Delsarte–Yudin and Cohn–Woo three-point bounds for 8 axes on ℝP² with the Yukawa repulsion exp(−2r)/r

N = 8 undirected axes in ℝ³ act as classical particles. Two at an angle θ have the distance r = sin θ. The energy E sums exp(−2r)/r over all 28 pairs, and E₀ is its minimum.

Bounds are rounded outwards (lower ones down, upper ones up). The percentages that pairs and triples leave or close come from the printed bounds.

Write exp(−2r)/r as f(t), with t = cos²θ. The zonal polynomials of ℝP² are P₁ = (3t − 1)/2, P₂ = (35t² − 30t + 3)/8, P₃ = (231t³ − 315t² + 105t − 5)/16, P₄ = (6435t⁴ − 12012t³ + 6930t² − 1260t + 35)/128, … By the addition theorem, each structure factor S_k = 1 + (1/4) Σ_pairs P_k(t) is a sum of squares. For h = Σ c_k P_k,
E = 32 c₀ − 4 h(1) + Σ_pairs (f − h) + 4 Σ_(k≥1) c_k S_k,
so E₀ ≥ 32 c₀ − 4 h(1) if h ≤ f and c₁, c₂, … ≥ 0.

Where should h touch f? The uniform moments are ⟨t^j⟩ = 1/3, 1/5, 1/7, … If S₁ to S_m vanished, a particle's 7 partners would have Σ t^j = 8⟨t^j⟩ − 1 = 5/3, 3/5, 1/7, … up to j = m. Rule m, the Gauss or Radau quadrature for these sums, puts w partners at each root t of a polynomial. As f's derivatives are nonnegative, its Hermite interpolant there is an h ≤ f. Each has c_k ≥ 0, and proves E₀ ≥ 4 Σ w f. The last column is the rule's own 1 + Σ w P_(m+1)(t), which no real configuration can make negative. All entries are calculated from the unrounded t and w.
m | polynomial | t (w) | f(t) | lower bound | S_(m+1)
1 | 21t − 5 | 5/21 (7) | 0.1999 | 5.598 | −0.89
2 | t(25t − 9) | 0 (2.37), 9/25 (4.63) | 0.1353, 0.2524 | 5.9567 | 1.1
At m = 3, 35t² − 3 has a root outside (0, 1). Rule 2 has S₄ = 2.6, S₅ = −0.71, S₆ = 1.3, S₇ = 1.6, S₈ = 1.1. Imposing S_k ≥ 0 up to k = 14 gives 5.9710.

For an explicit h of degree 2, round the nodes to 0, 0.4, 0.4 (doubled where h is tangent). Calculated unrounded and shown to 4 decimals, f's divided differences are
order 0: 0.1353, 0.2742, 0.2742
order 1: 0.3472, 0.5826
order 2: 0.5883
h = 0.1353 + 0.3472t + 0.5883t(t − 0.4)
= 0.1353 + 0.1119t + 0.5883t²
= 0.2903 + 0.4108 P₁ + 0.1345 P₂.
Here f − h = t(t − 0.4)² f⁽³⁾(ξ)/6 ≥ 0, h(1) = 0.8356 and E₀ ≥ 5.94.

Could real particles follow rule 2? Call its shells A, B. The polynomials ℓ_a = Σ ℓ_ak P_k that are 1 on shell a and 0 on the others are 0.0741 − 1.8519 P₁, 0.9259 + 1.8519 P₁. Sums of their products would be uniform averages, so a pair in shell c, at t, would carry 8 Σ ℓ_ak ℓ_bk P_k(t)/n_k − ℓ_a(1)δ_bc − ℓ_b(1)δ_ac triangles with the other sides a and b, where n_k = 1, 5 counts harmonics. The table uses the unrounded t and ℓ.
ab on c | Gram determinant (best signs) | count
AA on A | 1 | 0.856
AB on A | 0.64 | 0.514
BB on A | 0.28 | 4.115
AA on B | 0.64 | 0.263
AB on B | 0.28 | 2.107
BB on B | 0.352 | 1.523
The counts aren't all integers.

For three distinct particles x, y, z let u = x·y, v = x·z, p = y·z − uv and q = (1 − u²)(1 − v²). The zonal polynomials of the azimuths about x become Q₀ = 1, Q₁ = p, Q₂ = 2p² − q, Q₃ = 4p³ − 3pq, Q₄ = 8p⁴ − 8p²q + q², Q₅ = 16p⁵ − 20p³q + 5pq², … Averaged over triples, for i, j of the parity of k, M_k[i, j] = 6⟨u^i v^j Q_k⟩ + ⟨u^(i+j) (1 − u²)^k⟩ is positive semidefinite, by the same addition theorem, and the Gram determinant requires q ≥ p². A semidefinite program adds this up to total degree D, and interval arithmetic verifies its bound.
D | moments | nearest shells t (w) with w > 0.06, uncertified | lower bound | seconds
8 | 14 | 0 (0.2), 0.02 (2.4), 0.37 (4.3) | no gain | 0.2
12 | 33 | 0.005 (1.5), 0.09 (1.5), 0.37 (3.5), 0.47 (0.5) | 5.9967 | 0.2
16 | 63 | 0 (1), 0.06 (1.9), 0.23 (0.8), 0.4 (3.2), 0.52 (0.1) | 6.0114 | 0.7
20 | 107 | 5×10⁻⁵ (1.2), 0.07 (1.3), 0.13 (0.8), 0.36 (2.3), 0.44 (1.4) | 6.0131 | 9.2
24 | 168 | …, 0.04 (1.2), 0.11 (1), 0.34 (1.7), 0.42 (2), 0.49 (0.2) | 6.0137 | 28

The best of 1000 numerical descents has, numerically, the point group D2h and 3 kinds of site (4 + 2 + 2). Its pairs lie at t = 0.004 (×4), 0.046 (×2), 0.066 (×4), 0.178 (×4), 0.273 (×2), 0.340 (×1), 0.377 (×4), 0.434 (×4), 0.480 (×2), 0.505 (×1), where f = 0.1362, 0.1452, 0.1496, 0.1800, 0.2130, 0.2426, 0.2613, 0.2953, 0.3275, 0.3483 (at the unrounded t). Its verified energy gives 6.0137 ≤ E₀ ≤ 6.0521. Pairs alone leave 1.3% of the upper bound. Triples close 0% of that at D = 8, 31.7% at D = 12, 49.8% at D = 16, 51.9% at D = 20 and 52.7% at D = 24, leaving 0.63%.

At D = 12 the gain over pairs (uncertified) falls to under 1% without M₁, under 1% without M₂, under 1% without M₃, 82% without M₄ and 52% without M₅. It stays above 95% without any one of q ≥ p² and M₀. These tests don't cover the other constraints. At D = 24, S₁ to S₆ are 0.0015, 0.022, 1.3, 1.8, 0.51, 0.44 in the relaxed optimum and 0.0046, 0.044, 1.3, 1.6, 0.73, 0.55 in the trial. On the trial, the certificate's slack comes from M₅ (32%), M₄ (28%), M₃ (19%), M₁ (10%), penalized triangles (7%) and smaller terms (4%). No pair's slack can exceed the gap, so interval bounds on it show that a ground state has every r ≥ 0.34.